Ranking 4 shapes of H₇⁶⁺

Shape I: Sites 1–7 are fixed at (0,0,1), (0,1,1), (1,1,0), (1,1,1), (1,1,2), (2,1,1) and (2,2,1), in units of 2.2.
Shape II: Sites 1–7 are fixed at (0,0,0), (0,0,1), (0,1,1), (1,0,1), (1,1,1), (1,2,1) and (2,1,1), in units of 2.2.
Shape III: Sites 1–7 are fixed at (0,0,0), (0,0,1), (1,0,0), (1,0,1), (1,1,0), (1,1,1) and (2,1,1), in units of 2.2.
Shape IV: Sites 1–7 are fixed at (0,0,1), (0,1,0), (0,1,1), (0,2,0), (1,2,0), (1,2,1) and (2,2,1), in units of 2.2.
Each site holds a proton. An electron in ℝ³ has H = −½Δ − Σ Zᵢ/rᵢ in atomic units, Zᵢ being the 7 charges and rᵢ its distances to them. How do I, II, III and IV rank by the ground energy E, and by E + U with the nuclear repulsion U?

Bounds are rounded outwards (lower ones down, upper ones up). Differences and the percentage come from the printed bounds.

First, each one's point group, its repulsion, and the upper bound from an atomic orbital exp(−Zᵢrᵢ) on the best site:
I (C₂h): U = 6/2.2 + 6/√9.68 + 4/√14.52 + 2/4.4 + 2/√24.2 + 1/√38.72 is in [6.727282, 6.727283]. Site 4 feels the potential 4/2.2 + 2/3.11 ≈ 2.46, and gives E ≤ −2.88.
II (Cs): U = 7/2.2 + 7/√9.68 + 1/√14.52 + 2/4.4 + 2/√24.2 + 2/√29.04 is in [6.926373, 6.926374]. Site 5 feels the potential 4/2.2 + 1/3.11 + 1/3.81 ≈ 2.40, and gives E ≤ −2.82.
III (C₁): U = 8/2.2 + 8/√9.68 + 3/√14.52 + 1/√24.2 + 1/√29.04 is in [7.383803, 7.383804]. Site 4 feels the potential 3/2.2 + 3/3.11 ≈ 2.33, and gives E ≤ −2.76.
IV (Cs): U = 6/2.2 + 6/√9.68 + 2/√14.52 + 4/√24.2 + 2/√29.04 + 1/√38.72 is in [6.525566, 6.525567]. Site 3 feels the potential 2/2.2 + 2/3.11 + 1/3.81 + 1/4.92 ≈ 2.02, and gives E ≤ −2.47.

By Lieb's monotonicity theorem, E can't fall if none of the 21 distances shrinks.
E(III) ≤ E(IV): sending III's sites 1–7 to IV's 1, 3, 4, 2, 5, 6, 7 stretches R₁₃ from 2.2 to 4.92, R₁₅ from 3.11 to 5.39, R₁₆ from 3.81 to 4.92, R₁₇ from 5.39 to 6.22, R₃₇ from 3.81 to 4.92, R₄₆ from 2.2 to 3.81 and 1 more.

Write E = −k²/2. Relative to −½Δ + k²/2, each k/rᵢ has the eigenvalue 1/n on the nth shell of Sturmians (hydrogen orbitals with exponent k) about its site. Raising these to 1/(N+1) past shell N can only strengthen the attraction, and dropping them only weaken it, so finite matrices enclose E (Birman–Schwinger). The table has these enclosures, and how many of the 6 pairs they order.
N | I | II | III | IV | by E | by E+U | time
2 | [−4.56, −1.59] | [−4.57, −1.64] | [−4.57, −1.75] | [−4.55, −1.54] | 0 | 0 | 0.1 s
4 | [−3.09, −2.54] | [−3.13, −2.57] | [−3.22, −2.79] | [−3.00, −2.36] | 0 | 0 | 0.2 s
6 | [−2.990, −2.913] | [−3.016, −2.926] | [−3.140, −3.081] | [−2.84, −2.69] | 5 | 5 | 0.6 s
8 | [−2.976, −2.950] | [−3.000, −2.973] | [−3.128, −3.107] | [−2.814, −2.777] | 5 | 6 | 2.8 s

N = 8 leaves open I/II in E. The ground state is invariant under its point group, and the same shells give a floor ρ under the second invariant level. So an invariant Gaussian trial function with variance σ² has Temple's E ≥ ⟨H⟩ − σ²/(ρ − ⟨H⟩).
I: 283 functions (22 s) give E ≤ ⟨H⟩ ≤ −2.9659286 and σ² ≤ 3.41×10⁻⁵; with ρ = −2.29, E(I) ≥ −2.9659286 − 3.41×10⁻⁵/0.6759286 ≥ −2.965980.
II: 472 functions (31 s) give E ≤ ⟨H⟩ ≤ −2.990387 and σ² ≤ 6.82×10⁻⁵; with ρ = −2.65, E(II) ≥ −2.990387 − 6.82×10⁻⁵/0.340387 ≥ −2.99059.

With the best bounds above, the differences in E are II − III in [0.116, 0.138], I − II in [0.02440, 0.02467] and IV − I in [0.151, 0.189]. So III < II < I < IV. The widest enclosure is 13% of the least difference between III and IV, 0.293. The single orbitals wrongly put I below II, I below III and II below III. The differences in E + U are I − IV in [0.012, 0.050], II − I in [0.17442, 0.17469] and III − II in [0.319, 0.342]. So IV < I < II < III.